Foreseeing from small pieces where a 2-RDM bound needs help: 10 electrons in 8 orbitals of [NC···CH₃···H]⁻ with C1 1.56 Å from C5 and 3.25 Å from H7

The reacting complex [NC···CH₃···H]⁻, with C1 1.56 Å from C5 and 3.25 Å from H7, in a straight line. Its heavy atoms lie along y. Bond lengths in Å: C5–N 1.14. We keep 10 electrons in 8 localized RHF/6-31G orbitals, and freeze the other 14. Filled in the mean field: 1 = s(H7), 2 = sp(N), 3 = σ(C1–C5), 4 = πx(C5–N), 5 = πz(C5–N). Empty: 6 = πx*(C5–N), 7 = πz*(C5–N), 8 = σ*(C1–C5).

H = Σ h_pq E_pq + ½ Σ (pq|rs)(E_pq E_rs − δ_qr E_ps), where E_pq = a_p†a_q + b_p†b_q, and a and b annihilate up and down electrons. Our bounds are for this finite model, defined by these rounded integrals, with h_pq = h_qp, (pq|rs) = (qp|rs) = (rs|pq) and all others zero. Repulsion integrals under 6 were replaced by their mean field. All energies are in millihartree.
h11 = −1340, h22 = −3780, h33 = −3518, h44 = −3691, h55 = −3691, h66 = −3381, h77 = −3381, h88 = −2491, h12 = 2, h13 = −28, h18 = 91, h23 = 44, h28 = 71, h38 = 413, h46 = 177, h57 = 177
(11|11) = 517, (11|22) = 86, (11|33) = 134, (11|44) = 100, (11|55) = 100, (11|66) = 105, (11|77) = 105, (11|88) = 154, (22|22) = 760, (22|33) = 247, (22|44) = 489, (22|55) = 489, (22|66) = 492, (22|77) = 493, (22|88) = 227, (33|33) = 667, (33|44) = 372, (33|55) = 372, (33|66) = 430, (33|77) = 430, (33|88) = 611, (44|44) = 524, (44|55) = 482, (44|66) = 527, (44|77) = 488, (44|88) = 336, (55|55) = 524, (55|66) = 488, (55|77) = 527, (55|88) = 336, (66|66) = 558, (66|77) = 514, (66|88) = 388, (77|77) = 558, (77|88) = 388, (88|88) = 633
(24|24) = 44, (25|25) = 44, (26|26) = 54, (27|27) = 54, (34|34) = 21, (35|35) = 21, (36|36) = 37, (37|37) = 37, (38|38) = 147, (45|45) = 21, (46|46) = 157, (47|47) = 15, (48|48) = 11, (56|56) = 15, (57|57) = 157, (58|58) = 11, (67|67) = 22, (68|68) = 23, (78|78) = 23
(11|18) = 31, (11|38) = 18, (11|46) = 11, (11|57) = 11, (22|18) = −9, (22|28) = −32, (22|38) = −46, (22|46) = −170, (22|57) = −170, (33|13) = 6, (33|18) = −26, (33|23) = 6, (33|28) = 11, (33|38) = −45, (33|46) = 118, (33|57) = 118, (44|13) = 7, (44|18) = −15, (44|23) = −6, (44|28) = −14, (44|38) = −85, (44|46) = −41, (44|57) = −36, (55|13) = 7, (55|18) = −15, (55|23) = −6, (55|28) = −14, (55|38) = −85, (55|46) = −36, (55|57) = −41, (66|13) = 9, (66|18) = −17, (66|23) = −6, (66|28) = −12, (66|38) = −101, (66|46) = −15, (66|57) = −15, (77|13) = 9, (77|18) = −17, (77|23) = −6, (77|28) = −12, (77|38) = −101, (77|46) = −15, (77|57) = −15, (88|18) = −25, (88|23) = 8, (88|28) = 13, (88|38) = 21, (88|46) = 102, (88|57) = 102
(13|38) = −8, (23|38) = 6, (24|26) = −45, (25|27) = −45, (26|36) = −12, (27|37) = −12, (28|38) = 7, (28|46) = 13, (28|57) = 13, (34|36) = 27, (34|48) = −14, (34|68) = −21, (35|37) = 27, (35|58) = −14, (35|78) = −21, (36|48) = −19, (36|68) = −28, (37|58) = −19, (37|78) = −28, (38|46) = −37, (38|57) = −37, (45|67) = 19, (46|57) = 126, (47|56) = 15, (48|68) = 16, (58|78) = 16

We want to raise a lower bound on the energy E of the lowest singlet. In a large molecule, trying every condition would be too slow. Can small pieces of it, as in the method of increments, tell us which to add? The variational 2-RDM (two-electron reduced density matrix) lower bound, or bootstrap, is a semidefinite program. Its unknowns are the one- and two-body moments (expectation values), and it minimizes ⟨H⟩ under conditions that the true state meets. The moments that it finds, the minimizer, need not be those of any state. They can be taken real, and averaged over spin rotations and the changes of orbitals' signs that leave H unchanged. We start with the sum rules ⟨N⟩ = 10, ⟨E_pq N⟩ = 10⟨E_pq⟩ and ⟨S²⟩ = 0, and with ⟨O†O⟩ ≥ 0 for every O that removes two electrons (the P condition), adds two (Q) or moves one (G). At each step we try several further conditions, and keep the cheapest that gains at least two thirds as much as the best.

For orbital 1, say, α1 = a1†a1, β1 = b1†b1, α1′ = 1 − α1, n1 = E11, m1 = 2 − n1, S1 is its spin, and z1 and s1 project on zero and single occupation. A configuration lists the number of electrons in each orbital. The upper bound comes from a truncated configuration-interaction (CI) trial state, here multireference CISD (up to two electrons moved from 22222000 or 22211110), at −17965.834. Its main configurations, with their weights rounded down, are 22222000 93.1%, 22211110 2.1%, 22202200 1.5%, 22220020 1.5%, 22022002 0.60%, 22112101 0.17%. We build several such states with the help of full CI, which is affordable here, and pick one with a small error. Full CI also guides the search, by showing how much is left to gain. Numbers are computed in floating point unless they are called proved. Proved bounds are rounded outwards. Unproved energies and gains can be off by 1 in their last digit, as we round them so that they add up. Working uses the printed numbers, an expectation value given without working uses the unrounded moments, and a 0 may be a small number rounded.

We group each empty orbital with the filled one with which it has the largest exchange integral (pq|pq), which gives {1}, {2}, {3,8}, {4,6} and {5,7}. A piece is a few of these groups, with the other orbitals frozen at their mean-field occupations. P, Q and G are exact for two electrons or two holes, so the error starts with pairs of groups. We compare them with the lowest singlet of each such piece that has two to four empty orbitals.
piece | filled orbitals | largest integral that excites both | gap
{3,4,6,8} | σ(C1–C5) and πx(C5–N) | (38|46) = −37 | 1.947
{3,5,7,8} | σ(C1–C5) and πz(C5–N) | (38|57) = −37 | 1.945
{4,5,6,7} | πx(C5–N) and πz(C5–N) | (46|57) = 126 | 2.451
If these errors simply added, the whole bound's would be 6.343.

Step 1. P, Q and G give −17975.584, which leaves a gap of 9.750. We show a few of the moments, rounded, in units of 10⁻⁴. We mostly pick ones that differ a lot from the trial state's, or that a test below depends on.
moment | meaning | trial state | minimizer
z3 | σ(C1–C5) empty | 69 | 111
m3n6 | holes in σ(C1–C5) times electrons in πx*(C5–N) | 40 | 196
m3n7 | holes in σ(C1–C5) times electrons in πz*(C5–N) | 40 | 196
S6·S7 | spin correlation of πx*(C5–N) and πz*(C5–N) | −69 | −113
E83² | a pair from σ(C1–C5) to σ*(C1–C5) | −1543 | −1839
E43E86 | electrons from σ(C1–C5) to πx(C5–N) and from πx*(C5–N) to σ*(C1–C5) | 221 | 315
E64E75 | electrons from πx(C5–N) to πx*(C5–N) and from πz(C5–N) to πz*(C5–N) | −2838 | −3120
Against the trial state, the minimizer changes the terms of H that move no electrons by +14.65. Among the others, it saves most on moving two electrons from πx(C5–N) and πz(C5–N) to πx*(C5–N) and πz*(C5–N) (−7.25), then a pair from σ(C1–C5) to σ*(C1–C5) (−4.35), then a pair from πx(C5–N) to πx*(C5–N) (−3.14).
With K = n6 + n7 + n8 electrons excited, ⟨K(K − 1)⟩/⟨K⟩ would be 1 for double excitations alone. It is 1.10 in the trial state and 1.49 in the minimizer, whose excitations come in larger bunches.

To find the numbered tests, we scan thousands of simple inequalities at the minimizer, and pick a few that it breaks, favouring short ones with a large estimated gain.

(1) The spin of σ(C1–C5) can't pair fully with sp(N), πx(C5–N) and πz(C5–N) at once. They have spin j ≤ 3/2, and its product with a spin ½ is at least −(j + 1)/2. So S3·(S2 + S4 + S5) ≥ −(5/4) s3.
⟨(5/4) s3 + S2·S3 + S3·S4 + S3·S5⟩ = (5/4)(8) + (−3) + (−11) + (−11) = −15, which is impossible. The trial state gives 21.5.

Erdahl's T2 condition is ⟨O†O + OO†⟩ ≥ 0 for any sum O of products of a creator followed by two annihilators. The three-body terms cancel.
(2) This tests the amplitude for moving two electrons from σ(C1–C5) and πx*(C5–N) to πx(C5–N) and σ*(C1–C5) with the T2 operators u = b3†a3a8, v = b4†a3a6 and w = b5†a3a7, writing (u,v) for ⟨u†v + vu†⟩.
(u,u) = ⟨α3β3′α8 + α3′β3α8′⟩ = ⟨α3′ − α3′β3′ − α3′α8 + β3′α8⟩ = 115 − 111 − 106 + 105 = 3
(v,v) = ⟨α3β4′α6 + α3′β4α6′⟩ = ⟨α3′ − α3′β4′ − α3′α6 + β4′α6⟩ = 115 − 38 − 46 + 220 = 251
(w,w) = ⟨α3β5′α7 + α3′β5α7′⟩ = ⟨α3′ − α3′β5′ − α3′α7 + β5′α7⟩ = 115 − 38 − 45 + 218 = 250
(u,v) = ⟨−a8†b4†b3a6⟩ = −73
(u,w) = ⟨−a8†b5†b3a7⟩ = −72
(v,w) = ⟨−a7†b4†b5a6⟩ = 96
For O = 6u + v + w, (O,O) = 36(3) + 251 + 250 + 12(−73) + 12(−72) + 2(96) = −939, which is impossible. The trial state gives 182.

T1 is like T2, but for products of three annihilators. Braces limit O to some orbitals. Doublet or quartet limits O to that spin. We can ask that a few orbitals have a positive reduced density matrix, with only the electron numbers and spins that the other orbitals can complete. Its higher moments are new unknowns, shared with any other condition on those orbitals.
A condition's cost is its number of Lagrange multipliers: one for an equation or inequality, and r(r + 1)/2 for each spin block with r rows, which makes 6304 for P, Q and G. Its gain is the rise in the bound when we add it and solve again. Its gain in its piece is defined in the same way, for the piece made of its own orbitals, with the conditions kept so far that lie there.
condition | cost | gain in its piece | gain
T1 on {3,4,6,8} | 220 | 1.910 | 0.693
T1 on {4,5,6,7} | 220 | 0.635 | 0.087
quartet T2 on {3,4,6,8} | 300 | 1.910 | 0.867
quartet T2 on {3,5,7,8} | 300 | 1.908 | 0.862
density matrix of {3,5,7,8} | 902 | 1.945 | 2.050
density matrix of {4,5,6,7} | 902 | 2.451 | 1.482
We keep the density matrix of {3,5,7,8}, and the gap falls to 7.700.

Step 2.
moment | meaning | trial state | minimizer
z3 | σ(C1–C5) empty | 69 | 95
m3m4 | holes in σ(C1–C5) times holes in πx(C5–N) | 24 | 186
m3n6 | holes in σ(C1–C5) times electrons in πx*(C5–N) | 40 | 266
n6n8 | electrons in πx*(C5–N) times electrons in σ*(C1–C5) | 26 | 189
E64E75 | electrons from πx(C5–N) to πx*(C5–N) and from πz(C5–N) to πz*(C5–N) | −2838 | −3054
⟨K(K − 1)⟩/⟨K⟩ is 1.48, against 1.10 in the trial state.

The negative eigenvalues of the whole T1 matrix, over spin orbitals, add up to −984 in those units, with most weight on products of the orbitals 368 (14%), 278 (5%), 267 (5%) and 358 (5%). Those of T2 add up to −5928, led by 6†46 (3%), 4†38 (3%), 4†36 (3%) and 3†36 (2%).

(3) This tests the amplitude for moving two electrons from σ(C1–C5) and πx*(C5–N) to πx(C5–N) and σ*(C1–C5) with the T2 operators u = b3†a3b6, v = a4†a3a8 and w = b3†a4b8.
(u,u) = ⟨α3β3′β6 + α3′β3β6′⟩ = ⟨α3′ − α3′β3′ − α3′β6 + β3′β6⟩ = 112 − 95 − 75 + 59 = 1
(v,v) = ⟨α3α4′α8 + α3′α4α8′⟩ = ⟨α3′ − α3′α4′ − α3′α8 + α4′α8⟩ = 112 − 42 − 97 + 27 = 0
(w,w) = ⟨β3′α4β8 + β3α4′β8′⟩ = ⟨α4′ − β3′α4′ + β3′β8 − α4′β8⟩ = 330 − 51 + 97 − 36 = 340
(u,v) = ⟨a8†b3†b6a4⟩ = 12
(u,w) = ⟨a4†b8†b6a3⟩ = 69
(v,w) = 0
For O = 5u − 3v − w, (O,O) = 25(1) + 9(0) + 340 − 30(12) − 10(69) + 6(0) = −685, which is impossible. The trial state gives 555.

(4) X = β6 + β8 − α3′ takes integer values, so X(X − 1) ≥ 0.
⟨½X(X − 1)⟩ = ⟨α3′ − α3′β6 − α3′β8 + β6β8⟩ = 112 − 75 − 96 + 42 = −17, which is impossible. The trial state gives 9.5.

condition | cost | gain in its piece | gain
T1 on {3,5,7,8} | 220 | 0.000 | 0.000
T1 on {4,5,6,7} | 220 | 0.635 | 0.034
quartet T2 on {3,4,6,8} | 300 | 1.910 | 0.694
T1 on {1,4,5,6,7} | 875 | 0.635 | 0.034
density matrix of {3,4,6,8} | 902 | 1.947 | 1.873
density matrix of {4,5,6,7} | 902 | 2.451 | 1.412
quartet T2 on {1,4,5,6,7} | 1275 | 0.635 | 0.457
We keep the density matrix of {3,4,6,8}, and the gap falls to 5.827.

Step 3.
moment | meaning | trial state | minimizer
n6 | electrons in πx*(C5–N) | 623 | 707
n7 | electrons in πz*(C5–N) | 621 | 704
z5 | πz(C5–N) empty | 171 | 200
E54² | a pair from πx(C5–N) to πz(C5–N) | 68 | 22
E64E75 | electrons from πx(C5–N) to πx*(C5–N) and from πz(C5–N) to πz*(C5–N) | −2838 | −2994
⟨K(K − 1)⟩/⟨K⟩ is 1.30, against 1.10 in the trial state.

(5) This tests the amplitude for moving two electrons from πz(C5–N) and πx*(C5–N) to πx(C5–N) and πz*(C5–N) with the T2 operators u = b4†a5a7, v = b5†a5a6 and w = b5†a4a7.
(u,u) = ⟨β4′α5α7 + β4α5′α7′⟩ = ⟨α5′ − β4′α5′ + β4′α7 − α5′α7⟩ = 325 − 99 + 94 − 317 = 3
(v,v) = ⟨α5β5′α6 + α5′β5α6′⟩ = ⟨α5′ − α5′β5′ − α5′α6 + β5′α6⟩ = 325 − 200 − 59 + 95 = 161
(w,w) = ⟨α4β5′α7 + α4′β5α7′⟩ = ⟨α4′ − α4′β5′ − α4′α7 + β5′α7⟩ = 326 − 99 − 58 + 219 = 388
(u,v) = ⟨−a7†b5†b4a6⟩ = 21
(u,w) = ⟨−a5†b5†b4a4⟩ = −11
(v,w) = ⟨a4†a7†a6a5⟩ = −247
For O = 3u − 3v − 2w, (O,O) = 9(3) + 9(161) + 4(388) − 18(21) − 12(−11) + 12(−247) = −182, which is impossible. The trial state gives 189.

T2′ extends T2 by letting each of its two squares add its own single annihilators, on any of the same orbitals, to O.
From here on, if no candidate gains much, we also try T2′ on one or two pieces of three groups, which we pick by an estimate on the whole molecule.
condition | cost | gain in its piece | gain
T1 on {3,4,6,8} | 220 | 0.000 | 0.000
T1 on {4,5,6,7} | 220 | 0.635 | 0.008
density matrix of {4,5,6,7} | 902 | 2.451 | 1.244
quartet T2 on {1,3,4,6,8} | 1275 | 0.001 | 0.000
quartet T2 on {1,4,5,6,7} | 1275 | 0.635 | 0.123
T2′ on {3,5,7,8} | 2928 | 0.000 | 0.000
We keep the density matrix of {4,5,6,7}, and the gap falls to 4.583.

Step 4.
moment | meaning | trial state | minimizer
m2m3 | holes in sp(N) times holes in σ(C1–C5) | 4 | 84
m2n8 | holes in sp(N) times electrons in σ*(C1–C5) | 6 | 54
E32² | a pair from sp(N) to σ(C1–C5) | 22 | 41
E83² | a pair from σ(C1–C5) to σ*(C1–C5) | −1543 | −1653
E64E75 | electrons from πx(C5–N) to πx*(C5–N) and from πz(C5–N) to πz*(C5–N) | −2838 | −2938
Against the trial state, the minimizer changes the terms of H that move no electrons by +7.75. Among the others, it saves most on moving two electrons from πx(C5–N) and πz(C5–N) to πx*(C5–N) and πz*(C5–N) (−2.31), then a pair from σ(C1–C5) to σ*(C1–C5) (−1.61), then a pair from πx(C5–N) to πx*(C5–N) (−1.47).

The negative eigenvalues of T1 add up to −194, led by 348 (12%), 358 (12%), 267 (10%) and 338 (8%). Those of T2 add up to −1634, led by 2†38 (4%), 2†26 (3%), 2†27 (3%) and 3†28 (3%).

(6) This tests the amplitude for moving a pair from σ(C1–C5) to σ*(C1–C5) with the T2 operators u = b2†a3a8, v = b3†a2a8 and w = b8†a2a3.
(u,u) = ⟨β2′α3α8 + β2α3′α8′⟩ = ⟨α3′ − β2′α3′ + β2′α8 − α3′α8⟩ = 105 − 22 + 11 − 87 = 7
(v,v) = ⟨α2β3′α8 + α2′β3α8′⟩ = ⟨α2′ − α2′β3′ − α2′α8 + β3′α8⟩ = 44 − 22 − 16 + 84 = 90
(w,w) = ⟨α2α3β8′ + α2′α3′β8⟩ = ⟨1 − α2′ − α3′ − β8 + α2′α3′ + α2′β8 + α3′β8⟩ = 10000 − 44 − 105 − 100 + 20 + 11 + 84 = 9866
(u,v) = ⟨−a3†b3†b2a2⟩ = −20
(u,w) = ⟨a8†b8†b2a2⟩ = −28
(v,w) = ⟨−a8†b8†b3a3⟩ = 826
For O = 19u + 13v − w, (O,O) = 361(7) + 169(90) + 9866 + 494(−20) − 38(−28) − 26(826) = −2689, which is impossible. The trial state gives 6357.

condition | cost | gain in its piece | gain
T1 on {3,4,6,8} | 220 | 0.000 | 0.000
quartet T2 on {3,5,7,8} | 300 | 0.000 | 0.000
quartet T2 on {4,5,6,7} | 300 | 0.000 | 0.000
quartet T2 on {1,4,5,6,7} | 1275 | 0.000 | 0.000
T2′ on {1,3,5,7,8} | 10455 | 0.001 | 0.012
T2′ on {3,4,5,6,7,8} | 30201 | 0.568 | 1.323
The last addition has cut the gain of quartet T2 on {1,4,5,6,7} from 0.123 to 0.000. We keep T2′ on {3,4,5,6,7,8}, and the gap falls to 3.260.

Step 5.
moment | meaning | trial state | minimizer
m2 | holes in sp(N) | 61 | 84
n6 | electrons in πx*(C5–N) | 623 | 666
n7 | electrons in πz*(C5–N) | 621 | 663
E64² | a pair from πx(C5–N) to πx*(C5–N) | −2503 | −2583
E83² | a pair from σ(C1–C5) to σ*(C1–C5) | −1543 | −1652

condition | cost | gain in its piece | gain
quartet T2 on {4,5,6,7} | 300 | 0.000 | 0.000
quartet T2 on {1,3,5,7,8} | 1275 | 0.001 | 0.000
quartet T2 on {2,3,4,6,8} | 1275 | 0.071 | 0.198
quartet T2 on {2,4,5,6,7} | 1275 | 0.000 | 0.000
T2′ on {1,3,4,6,8} | 10455 | 0.001 | 0.002
T2′ on {1,3,5,7,8} | 10455 | 0.001 | 0.002
T2′ on {2,3,4,6,8} | 10455 | 0.083 | 0.473
T2′ on {2,3,5,7,8} | 10455 | 0.083 | 0.474
We keep T2′ on {2,3,5,7,8}, and the gap falls to 2.786.

Step 6.
moment | meaning | trial state | minimizer
m2 | holes in sp(N) | 61 | 79
n6 | electrons in πx*(C5–N) | 623 | 663
n7 | electrons in πz*(C5–N) | 621 | 663
E75² | a pair from πz(C5–N) to πz*(C5–N) | −2494 | −2578
E83² | a pair from σ(C1–C5) to σ*(C1–C5) | −1543 | −1650

The negative eigenvalues of T1 add up to −50, led by 466 (22%), 577 (15%), 467 (8%) and 188 (8%). Those of T2 add up to −384, led by 2†26 (7%), 2†24 (5%), 6†38 (4%) and 2†46 (3%).

condition | cost | gain in its piece | gain
T1 on {3,5,7,8} | 220 | 0.000 | 0.000
quartet T2 on {4,5,6,7} | 300 | 0.000 | 0.000
T1 on {1,3,4,6,8} | 875 | 0.001 | 0.001
T1 on {1,3,5,7,8} | 875 | 0.001 | 0.002
quartet T2 on {2,4,5,6,7} | 1275 | 0.000 | 0.000
T2′ on {1,3,4,6,8} | 10455 | 0.001 | 0.001
T2′ on {2,3,4,6,8} | 10455 | 0.083 | 0.188
We keep T2′ on {2,3,4,6,8}, and the gap falls to 2.598.

At four of the six steps, a condition with the largest gain in its piece also gained most in the whole. But at one of those steps it shared that largest gain with one that did worse in the whole. These six additions cost 53817. Leaving out each addition in turn would lose 0.000, 0.000, 0.029, 1.065, 0.189 and 0.188. So the density matrix of {3,5,7,8}, for one, could now be dropped. For comparison, P, Q and G would leave 4.574 with all of T1 at a cost of 15792, or 1.845 with all of T2′ at a cost of 164856.

For the conditions that we kept, the Lagrange multipliers write H as a constant plus terms with nonnegative expectation values (a sum-of-squares certificate, too long to print). Rounding them and the trial state, checking in exact arithmetic and rounding the result outwards proves −17968.433 ≤ E ≤ −17965.834.
Evaluating the certificate in the trial state shows where the remaining gap is, rounded so as to add up: 0.116 in P, 0.243 in Q, 0.772 in G, 0.073 in the density matrix of {4,5,6,7}, 1.097 in T2′ on {3,4,5,6,7,8}, 0.149 in T2′ on {2,3,5,7,8} and 0.148 in T2′ on {2,3,4,6,8}. The other conditions have under 0.001 each. Full CI gives −17966.869, so 1.035 of the gap is the trial state's own error.